Free energy of the spin-½ anisotropic XY antiferromagnet in a field on the hexagonal diamond lattice at T = 5

The infinite hexagonal diamond lattice has sites A, B, C and D in each cell (x,y,z). The bonds are A–B, A–B(−1,0,0), A–B(0,−1,0), A–D(0,0,−1), B–C, C–D, C–D(1,0,0), C–D(0,1,0) and their translates, where a bare letter means cell 0. Each site has Pauli matrices X, Y, Z, and H is the sum of 2 XᵢXⱼ + YᵢYⱼ over bonds and −Zᵢ over sites. Bound f = −T ln tr e^(−H/T) per site.

Bounds are rounded outwards (lower ones down, upper ones up). Gaps and their scale Δ come from the printed numbers, and Δ is rounded up.

Cover the lattice with copies of a tile of N sites. The product of their Gibbs states gives Nf ≤ −T ln tr e^(−H_tile/T) + ⟨cut bonds⟩ (Gibbs–Bogoliubov). For a lower bound, put bonds related by H's symmetries in one class, and divide each coupling in the tile by the share of its class that the tiles keep. H is then the mean of that tiling's symmetric images, and as f is concave in H, Nf is at least the scaled tile's free energy.

The tile 1 = A, 2 = B, 3 = C, 4 = D has these levels.
even number of ↓: the characteristic polynomial has the factor E⁶ − 67E⁴ + 851E² − 81, and the levels are −7.072, −4.109, −3, −0.310, 0.310, 3, 4.109, 7.072
odd number of ↓: −7.246, −3.936, −2.827, −0.136, 0.136, 2.827, 3.936, 7.246
With them unrounded, the trace is e^(1.45) + e^(1.41) + e^(0.82) + e^(0.79) + e^(3/5) + … ≈ 22.922, and the cut bonds average zero, so f ≤ −3.9151. Scaling 1–2, 3–4 by 3 and 2–3 by 2 makes the trace e^(3.88) + e^(3.34) + e^(1.83) + e^(1.74) + e^(1.29) + … ≈ 101.24, so f ≥ −5.7719.

These are the bounds from the most compact tiles found, with times that leave out that search.
N | bonds kept | f ≥ | f ≤ | time
4 | 3 of 8 | −5.7719 | −3.9151 | 0.01 s
8 | 8 of 16 | −5.2766 | −4.0291 | 0.03 s

Now order the sites by z, then y, then x, then letter. Give each a shield, a few earlier sites, and let h be its bonds to earlier sites plus its field. By strong subadditivity, f is at least the mean over sites of ⟨h⟩ − T[S(site and shield) − S(shield)]. Each term alone is at least −T ln λmax(R), where R is e^(−h/T) traced over the site.
A has the earlier neighbours B(−1,0,0), B(0,−1,0), D(0,0,−1), and R has eigenvalues 2.236 (×2), 2.258 (×2), 2.472, 2.525, 3.848, 3.857. Its shield then grows by D(0,1,−1).
B has the earlier neighbour A, and R has eigenvalues 2.236, 2.258. Its shield then grows by D(0,1,−1), B(1,−1,0), D(1,0,−1).
C has the earlier neighbour B, and R has eigenvalues 2.236, 2.258. Its shield then grows by C(−1,0,0), C(1,−1,0), C(0,−1,0).
D has the earlier neighbours C, C(−1,0,0), C(0,−1,0), and R has eigenvalues 2.236 (×2), 2.258 (×2), 2.472, 2.525, 3.848, 3.857. Its shield then grows by D(−1,0,0).
So −(5/4) ln(3.857 × 2.258 × 2.258 × 3.857) gives f ≥ −5.42. The Markov entropy decomposition instead minimizes that mean over density matrices that agree wherever their images under H's symmetries overlap, with shields grown to k sites. Its gap to the best tiling's f ≤ −4.0291 is given relative to Δ = 1.26, the most that the best lower bound lets f lie below −T ln 2.
k | unknown averages | f ≥ | gap/Δ | time
1 | 57 | −5.0927 | 84% | 0.2 s
2 | 74 | −4.8671 | 67% | 0.2 s
3 | 160 | −4.8607 | 66% | 0.4 s
4 | 784 | −4.7159 | 55% | 3 s

These are some uncertified averages in the density matrices that attain those bounds, with a dash where none of them holds the sites.
average | k = 1 | k = 2 | k = 4
⟨XX⟩ on A, B | −0.637 | −0.614 | −0.583
⟨YY⟩ on A, B | −0.142 | −0.133 | −0.127
⟨XX⟩ on A, D(0,0,−1) | −0.605 | −0.628 | −0.569
⟨YY⟩ on A, D(0,0,−1) | −0.167 | −0.114 | −0.145
⟨Z⟩ on A | 0.121 | 0.124 | 0.129
⟨XX⟩ on B(−1,0,0), B(0,−1,0) | 0.909 | 0.629 | 0.512
⟨XX⟩ on B(−1,0,0), D(0,0,−1) | 0.863 | 0.606 | 0.459
⟨XX⟩ on A, D(0,1,−1) | – | −0.947 | −0.639

With translations as the only lattice symmetry, k = 3 gives −4.9627. For comparison, the high-temperature series −T ln 2 − (11/2)T⁻¹ + (187/12)T⁻³ is no bound. It is set beside the bounds on f here.
T | k = 3 ≥ | tiles ≤ | series
20 | −14.160 | −14.012 | −14.136
10 | −7.576 | −7.226 | −7.466
5 | −4.861 | −4.029 | −4.441
5/2 | −4.230 | −2.725 | −2.936
5/4 | −4.214 | −2.361 | 2.712